Is there a gap in a qutrit chain with the moves 01 ↔ 10, 02 ↔ 20 and 12 ↔ 21?

Each site of an infinite chain has the states |0⟩, |1⟩, |2⟩, and H = Σhᵢ, where hᵢ acts on 2 consecutive sites as P₁ + P₂ + P₃ + 2P₄, with orthogonal projectors on
P₁: 2|01⟩ − |10⟩
P₂: |02⟩ − |20⟩
P₃: 2|12⟩ − |21⟩
P₄: the span of |00⟩, |22⟩
Bound Δ, the infimum of the positive spectrum over all finite defects and domain walls between zero-energy states.

All bounds are rounded outwards (lower ones down, upper ones up). The percentage width comes from the printed bounds.

The moves conserve the counts N(1) and N(2). Up to period 3, the repeating pattern on which no term acts is 1.

Upper bounds. H maps a finite defect in such patterns only to other shapes and positions of it, and any positive level among these is at least Δ (z is the Bloch phase per step, tried at ±1). A search of hundreds of defects for low levels gave this example:
- …111 0 111… only hops, in steps of 1. On it 5H = 5 − 2z − 2z⁻¹. At z = 1 this is 1/5.

On 3 sites, h₁+h₂ splits the strings on which it acts into connected classes:
000 (and 1 more with this spectrum): 4
001 010 100 (and 1 more with this spectrum): [[14,−2,0], [−2,5,−2], [0,−2,11]]/5, characteristic polynomial 25x³ − 150x² + 271x − 134, eigenvalues 0.805, 2.30, 2.90
002 020 200 (and 1 more with this spectrum): [[5,−1,0], [−1,2,−1], [0,−1,5]]/2, characteristic polynomial (2x − 5)(2x² − 7x + 4), eigenvalues (7 − √17)/4, 5/2, (7 + √17)/4
011 101 110 (and 1 more with this spectrum): [[4,−2,0], [−2,5,−2], [0,−2,1]]/5, eigenvalues 0, 3/5, 7/5
012 021 102 120 201 210: [[16,−4,−4,0,0,0], [−4,7,0,0,−5,0], [−4,0,7,−5,0,0], [0,0,−5,13,0,−4], [0,−5,0,0,13,−4], [0,0,0,−4,−4,4]]/10, characteristic polynomial x(x − 2)(50x² − 100x + 33)², eigenvalues 0, (10 − √34)/10 (×2), (10 + √34)/10 (×2), 2

A short certificate, checked exactly, is M = 0.5{h₁,h₂} + 0.5{h₂,h₃} + {h₁,h₃} + ΣᵢΣ_P aᵢ(P) g(P) Pᵢ ≥ 0, where h = Σg(P) P:
projector | g | a₁, a₂, a₃ | g − Σa
P₁ | 1 | 0.094, 0.57, 0.283 | 0.053
P₂ | 1 | 0.31, 0.33, 0.307 | 0.053
P₃ | 1 | 0.28, 0.57, 0.097 | 0.053
P₄ | 2 | 0.55, 0.9, 0.497 | 0.053
The anticommutators have total weight 1 at each distance up to 2, as in H², and farther terms commute and have products ≥ 0. So the translates of M add up to at most H² − 0.053H, and Δ ≥ 0.053.

Lower bounds. Let εₘ be the least nonzero level of m consecutive terms with open ends. Terms more than 1 apart commute, so their products are ≥ 0, and ‖h‖ ≤ 2. Squaring the block and adding its translates, as Knabe did, then gives Δ ≥ (mεₘ − 2)/(m − 1), which no length below makes positive. More flexibly, a semidefinite program makes Σᵢⱼhᵢhⱼ/(m − |i − j|) − γΣhᵢ/m + Y⊗1 − 1⊗Y ≥ 0 on the block, where Y acts on the excited states of m − 1 terms, within each class of strings that they connect. Over all translates Y cancels and only distant products are missing, so H² ≥ γH and Δ ≥ γ.
m | largest matrix | εₘ ≥ | in the class of | unknowns in Y | γ | seconds
2 | 6 | 0.4169 | 012 | 5 | fails (≈ −0.14) | 0.02
3 | 12 | 0.2638 | 0112 | 47 | 0.107 | 0.05
4 | 30 | 0.2117 | 01112 | 339 | 0.156 | 0.2
5 | 90 | 0.1916 | 011112 | 2417 | 0.183 | 4
6 | 210 | 0.1833 | 0111112 | – | not run | 0.2

What mattered at m = 4. Each version of that inequality is limited by a worst block state (uncertified), whose products at distance 0, 1, … add up to about the best γ, in units of its energy. With Y = 0 it has 15, 35, 35, 15% of its energy on successive terms, whereas Y forces equal shares.
version | % of its energy in the leading parts of h | products by distance | γ
Y = 0 | P₂: 36, P₁: 32, P₃: 32 | 1.000, −1.057, 0.012, 0.001 | none
no products beyond distance 1 | P₂: 44, P₁: 28, P₃: 28 | 1.0000, −0.9915 | 0.00847
full | P₂: 35.2, P₁: 32.4, P₃: 32.4 | 1.000, −0.918, 0.053, 0.022 | 0.156

So 0.183 ≤ Δ ≤ 1/5, a width of 8.5% of the upper bound.